Lowest level of a bridge between two quantum wells with 450 meV barriers

In this cross-section the outer rectangles reach to infinity. The inner columns are 6, 4 and 8 nm wide, and the inner row is 3 nm high.

  1   [2]   3   [4]   5
  6   [7]  [8]  [9]  10
 11  [12]  13  [14]  15

Brackets mark the well material, with V = 0 and effective mass m = 0.025. Elsewhere V = 450 meV and m = 0.067. Bound the lowest level E of −∇·c∇ + V in the plane, where c = (38.1/m) meV·nm², and its binding energy below the continuum of the quantum wells. Where is the coarse lower bound's slack?

Bounds, including those on the binding energy, are rounded outwards (lower ones down, upper ones up). Gaps and binding energies come from the printed bounds.

In meV and nm, c = 1524 in the well and 568.7 outside. Motion along any one column or row costs at least that line's one-dimensional lowest level ε.

line | well widths | ε ≥
column 1, 6, 11 | no well | 450
column 2, 7, 12 | unbounded | 0
column 3, 8, 13 | 3 nm | 216.4
column 4, 9, 14 | unbounded | 0
column 5, 10, 15 | no well | 450
row 1, 2, 3, 4, 5 | 6 nm and 8 nm | 80.2
row 6, 7, 8, 9, 10 | 18 nm | 26.3
row 11, 12, 13, 14, 15 | 6 nm and 8 nm | 80.2

The outermost lines put the continuum's edge between 80.2149 and 80.2150. With ε as the potential along the other axis, and the smaller c throughout, the adiabatic bound is E ≥ 47.2 by columns and 71.1 by rows. Hard walls around an 8 nm strip give E ≤ 1524×π²/64 ≤ 235.1, too high to show binding.

Hersch's method gives each shared border its own number p, and adds p∫ψ² over that border to the energy on one side and −p∫ψ² on the other, which changes nothing in total. Each rectangle then separates into intervals with these Robin coefficients at their ends (c∂ψ/∂n + pψ = 0), and E is at least the lowest rectangle's level. The table gives each interval's two coefficients and its ground state, with rounded constants and coordinates measured within the rectangle, and adds up the exact levels, each rounded down.

rectangle | x ends: ground state | y ends: ground state | level ≥
1 | (open, −450): exp(0.791x) | (−30, open): exp(−0.0528y) | 450 − 356.2 − 1.6 = 92.2
2 | (450, 290): cos(0.252x − 0.86) | (−170, open): exp(−0.112y) | 96.7 − 19.0 = 77.7
3 | (−290, −430): cosh(0.772x − 0.79) | (−120, open): exp(−0.211y) | 450 − 338.7 − 25.4 = 85.9
4 | (430, 460): cos(0.227x − 0.89) | (−40, open): exp(−0.0262y) | 78.7 − 1.1 = 77.6
5 | (−460, open): exp(−0.809x) | (−10, open): exp(−0.0176y) | 450 − 372.2 − 0.2 = 77.6
6 | (open, −470): exp(0.827x) | (30, 30): cos(0.185y − 0.28) | 450 − 388.5 + 19.4 = 80.9
7 | (470, −240): sinh(0.135x + 0.47) | (170, 170): cos(0.265y − 0.40) | −27.7 + 107.2 = 79.5
8 | (240, −140): sin(0.0422x + 0.26) | (120, 120): cos(0.225y − 0.34) | 2.7 + 76.9 = 79.6
9 | (140, 460): sin(0.185(8−x) + 0.55) | (40, 40): cos(0.131y − 0.20) | 52.2 + 26.3 = 78.5
10 | (−460, open): exp(−0.809x) | (10, 10): cos(0.108y − 0.16) | 450 − 372.2 + 6.6 = 84.4
11 | (open, −450): exp(0.791x) | (open, −30): exp(0.0528y) | 450 − 356.2 − 1.6 = 92.2
12 | (450, 290): cos(0.252x − 0.86) | (open, −170): exp(0.112y) | 96.7 − 19.0 = 77.7
13 | (−290, −430): cosh(0.772x − 0.79) | (open, −120): exp(0.211y) | 450 − 338.7 − 25.4 = 85.9
14 | (430, 460): cos(0.227x − 0.89) | (open, −40): exp(0.0262y) | 78.7 − 1.1 = 77.6
15 | (−460, open): exp(−0.809x) | (open, −10): exp(0.0176y) | 450 − 372.2 − 0.2 = 77.6

Hence E ≥ 77.6, set by rectangles 4, 5, 14 and 15. Subdividing tightens this. Each row below uses the optimal p on its grid for the lower bound, and Rayleigh–Ritz with piecewise biquadratic functions for the upper one. Those end in exponential tails.

parts per inner side | per open side | numbers p | lower | upper | gap/binding | time
1 | 1 | 22 | 78.14 | 82.05 | 735% | 8 ms
2 | 2 | 104 | 79.48 | 80.04 | 105% | 20 ms
4 | 4 | 448 | 79.62 | 79.76 | 26% | 60 ms
8 | 8 | 1856 | 79.666 | 79.692 | 4.9% | 0.2 s
16 | 17 | 8068 | 79.6778 | 79.6826 | 0.90% | 1.2 s

It binds by 0.5323 to 0.5372 meV (the table divides by the first), where the adiabatic bound allows 9.2 and the certificate 2.7.

With undivided rectangles, the best p makes all 15 levels equal, and their Lagrange multipliers act as probabilities. On the best trial state the 15 inequalities have a total slack of 79.6826 − 78.14 ≈ 1.5. The shares, uncertified, are:

rectangle | multiplier | trial probability | slack
4, 14 (each) | 40.5% | 42.9% | 4.5%
9 | 6.6% | 4.8% | 14.6%
3, 13 (each) | 1.8% | 1.9% | 28.7%
5, 15 (each) | 1.5% | 1.6% | <0.1%
8 | 2.4% | 0.7% | 11.0%
2, 12 (each) | 1.1% | 0.6% | 3.0%
7 | 0.9% | 0.3% | 2.0%
the other four together | 0.3% | 0.2% | <0.1%